A two-dimensional donor with Rashba and Dresselhaus couplings, in an in-plane Zeeman field

In effective atomic units, H = ½p² + ½σ_xp_y − 1.5σ_yp_x − 2σ_x − 1/r, with Pauli matrices σ. The Rashba and Dresselhaus constants are 1 and −0.5, with x along [110]. Enclose E, the lowest level with odd parity under x → −x combined with σ_x, in the 2D continuum.

Bounds, including intermediate ones, are rounded outwards (lower ones down, upper ones up). Gaps and percentages come from the printed numbers.

Without the attraction, H₀ has the lowest band ½p² − √((½p_y − 2)² + (1.5p_x)²). At its minimum the spin lies along the field, and the energy is E₀ = −0.5²/2 − 2 = −2.125. Below, a label (m, spin) stands for its normalized projection on the mirror sector, so that m = 0 with ↑ has the spinor (|↑⟩ − |↓⟩)/√2.

Absorbing the coupling into a matrix gauge field costs at most (0.25 + 2.25)/2, so the diamagnetic inequality gives E ≥ −2 − 1.25 − 2 = −5.25. Giving 0.295p² to the attraction puts its lowest level in this sector, n = 1/2, at −2/0.59. Then the band of H₀ − 0.295p² starts at −1.5²/0.82 − 0.41·2²/4 ≥ −3.1540. Together, E ≥ −6.5439. From above, the trial function e^(−λr) with n, m, spin = 1/2, 0, ↑ has ⟨H⟩ = 0.5λ² − 2λ + 2, and λ = 2 gives E ≤ 0.

To prove E ≥ ε, show that H − ε has no negative eigenvalue. For a share t of the kinetic energy, write H − ε = [t(p² + λ²)/2 − 1/r] + W. The bracket is diagonal in the Sturmians, which are Coulomb functions with the common exponent λ and ⟨1/r⟩ = 1. Its entries are tλn − 1, with n = radial nodes + |m| + ½, so only the first few are negative. If W ≥ 0, then W ≥ WP(PWP)⁻¹PW for any projector P (Aronszajn), and with P on a few Sturmians that leaves a finite matrix. For one function φ, with w = ⟨s, Wφ⟩ on each Sturmian s, the determinant changes sign, so that one negative eigenvalue is lifted, if ⟨φ, Wφ⟩ + Σw²/(tλn − 1) < 0. Sturmians left out of a table have w = 0.

Take t = 0.39, λ = 2.5 and ε = −3.77. Then the band of H₀ − 0.195p² starts at −1.5²/1.22 − 0.61·2²/4 ≥ −2.45427. That is at least ε + tλ²/2 = −2.55125, so W ≥ 0. For the single Sturmian φ with n, m, spin = 1/2, 0, ↑,
  Wφ = [0.7625/r + 0.645 + ½σ_xp_y − 1.5σ_yp_x − 2σ_x]φ.
The table has each operator's element between s and φ at λ = 1. By scaling, w is their sum with the weights 0.645/2.5 = 0.258, 0.5, −1.5 and −2/2.5 = −0.8, plus 0.7625 for s = φ.
s (n, m, spin) | overlap | σ_xp_y | σ_yp_x | σ_x | w | tλn − 1 | w²/(tλn − 1)
1/2, 0, ↑ | 1/2 | 0 | 0 | −1/2 | 1.2915 | −0.5125 | −3.2546
3/2, 0, ↑ | −1/2 | 0 | 0 | 1/2 | −0.52900 | 0.4625 | 0.60506
3/2, 1, ↑ | 0 | −√2/4 | −√2/4 | 0 | 0.35355 | 0.4625 | 0.27027
3/2, 1, ↓ | 0 | √2/4 | −√2/4 | 0 | 0.70711 | 0.4625 | 1.0811
The last column and ⟨φ, Wφ⟩ = 1.2915 add up to −0.0067 < 0. That lifts the bracket's only negative entry, so E ≥ −3.77.

A mixture φ = Σ c·s does better, at t = 0.43, λ = 1.8 and ε = −3.3. Then the band of H₀ − 0.215p² starts at −1.5²/1.14 − 0.57·2²/4 ≥ −2.54369. That covers ε + tλ²/2 = −2.6034. With ⟨X⟩ for ⟨s, Xφ⟩ at λ = 1.8,
  w = ⟨s, Wφ⟩ = 1.026·n·c + 1.68⟨1⟩ + 0.5⟨σ_xp_y⟩ − 1.5⟨σ_yp_x⟩ − 2⟨σ_x⟩.
s (n, m, spin) | c | ⟨1⟩ | ⟨σ_xp_y⟩ | ⟨σ_yp_x⟩ | ⟨σ_x⟩ | w | tλn − 1 | w²/(tλn − 1)
1/2, 0, ↑ | 15 | 3.3333 | −0.35355 | 3.1820 | −3.3333 | 15.012 | −0.613 | −367.63
3/2, 0, ↑ | 3 | −1.66667 | 0 | 0 | 1.66667 | −1.5163 | 0.161 | 14.281
3/2, 1, ↑ | −4 | −3.33333 | −5.30330 | −5.30330 | −4.16667 | 1.8806 | 0.161 | 21.967
3/2, 1, ↓ | −5 | −4.16667 | 5.30330 | −5.30330 | −3.33333 | 2.5783 | 0.161 | 41.290
5/2, 0, ↑ | 0 | −1.66667 | 0.353553 | −3.18198 | 1.66667 | −1.1836 | 0.935 | 1.50
5/2, 1, ↑ | 0 | 1.92450 | −1.83712 | −1.83712 | 2.40563 | 0.25902 | 0.935 | 0.0718
5/2, 1, ↓ | 0 | 2.4056 | 1.8371 | −1.8371 | 1.9245 | 3.8666 | 0.935 | 15.990
5/2, 2, ↑ | 0 | 0 | −4.3301 | −4.3301 | 0 | 4.3301 | 0.935 | 20.053
5/2, 2, ↓ | 0 | 0 | −3.4641 | 3.4641 | 0 | −6.9282 | 0.935 | 51.337
Here Σ cw = 200.2 and the last column sums to −201.1. Their total is negative, so E ≥ −3.3.

Now P takes all Sturmians with n ≤ N. The upper bound is Rayleigh–Ritz's in the same shells, with its own λ, and both are checked in interval arithmetic.
N | functions | λ | t | lower | upper | gap/binding | seconds, given λ
1/2 | 1 | 2.6 | 0.38 | −3.72 | 0.0 | 4.1 | 0.009
3/2 | 4 | 2.2 | 0.35 | −3.26 | −2.75 | 0.56 | 0.009
5/2 | 9 | 2.2 | 0.306 | −3.060 | −2.992 | 0.075 | 0.01
9/2 | 25 | 2.2 | 0.3 | −3.03344 | −3.0312 | 0.0025 | 0.01
13/2 | 49 | 2.2 | 0.299 | −3.032596 | −3.032534 | 6.8e-5 | 0.02
19/2 | 100 | 2.2 | 0.299 | −3.03257080 | −3.03257056 | 2.6e-7 | 0.03
The binding energy obeys 0.90757056 ≤ E₀ − E ≤ 0.90757080, and relative gaps use its lower end. The earlier lower bounds fall short of the best upper one by 244% (diamagnetic inequality), 387% (shared kinetic energy), 81% (one-function projection) and 29% (mixture).

Perturbation theory from −2 adds 2 at first order, and −1.25 (|m| = 1) at second order. Its total, −1.25, is above the best upper bound by 196% of the binding energy.

Keeping only the lowest angular momenta, at N = 13/2 and the same λ, with t searched afresh:
max abs(m) | its weight in ψ at N = 19/2 (uncertified) | lower | upper
0 | 0.2369 | −3.54 | 0.0
1 | 0.6746 | −3.23 | −2.77
2 | 0.0736 | −3.055 | −3.008
3 | 0.0121 | −3.0376 | −3.0261
4 | 0.0026 | −3.03322 | −3.03197

The best Ritz function's moments (uncertified), with the first trial's in brackets, are ⟨1/r⟩ ≈ 2.07 (4.00), ⟨r⟩ ≈ 0.918 (0.500), ⟨σ_xp_y⟩ ≈ −0.225 (0), ⟨σ_yp_x⟩ ≈ 1.40 (0) and ⟨σ_x⟩ ≈ 0.445 (−1.00).

Varying the Zeeman field:
Zeeman field | E₀ | binding at least | at most
0 | −1.125 | 2.06707 | 2.06708
1 | −1.375 | 1.47903 | 1.47904
2 | −2.125 | 0.90757 | 0.90758
4 | −4.125 | 0.40873 | 0.40874
8 | −8.125 | 0.28524 | 0.28525

The sector's lowest level of H + gσ_x is concave in g, and its slope is the mean ⟨σ_x⟩. So the chords between lower bounds at ±g and E ≤ −3.03257056 enclose that mean.
g | lower at g | lower at −g | mean ≥ | ≤
0.6 | −2.85875167 | −3.37629679 | 0.28 | 0.58
0.06 | −3.00671295 | −3.06015155 | 0.430 | 0.460
0.006 | −3.02990661 | −3.03525225 | 0.4439 | 0.4470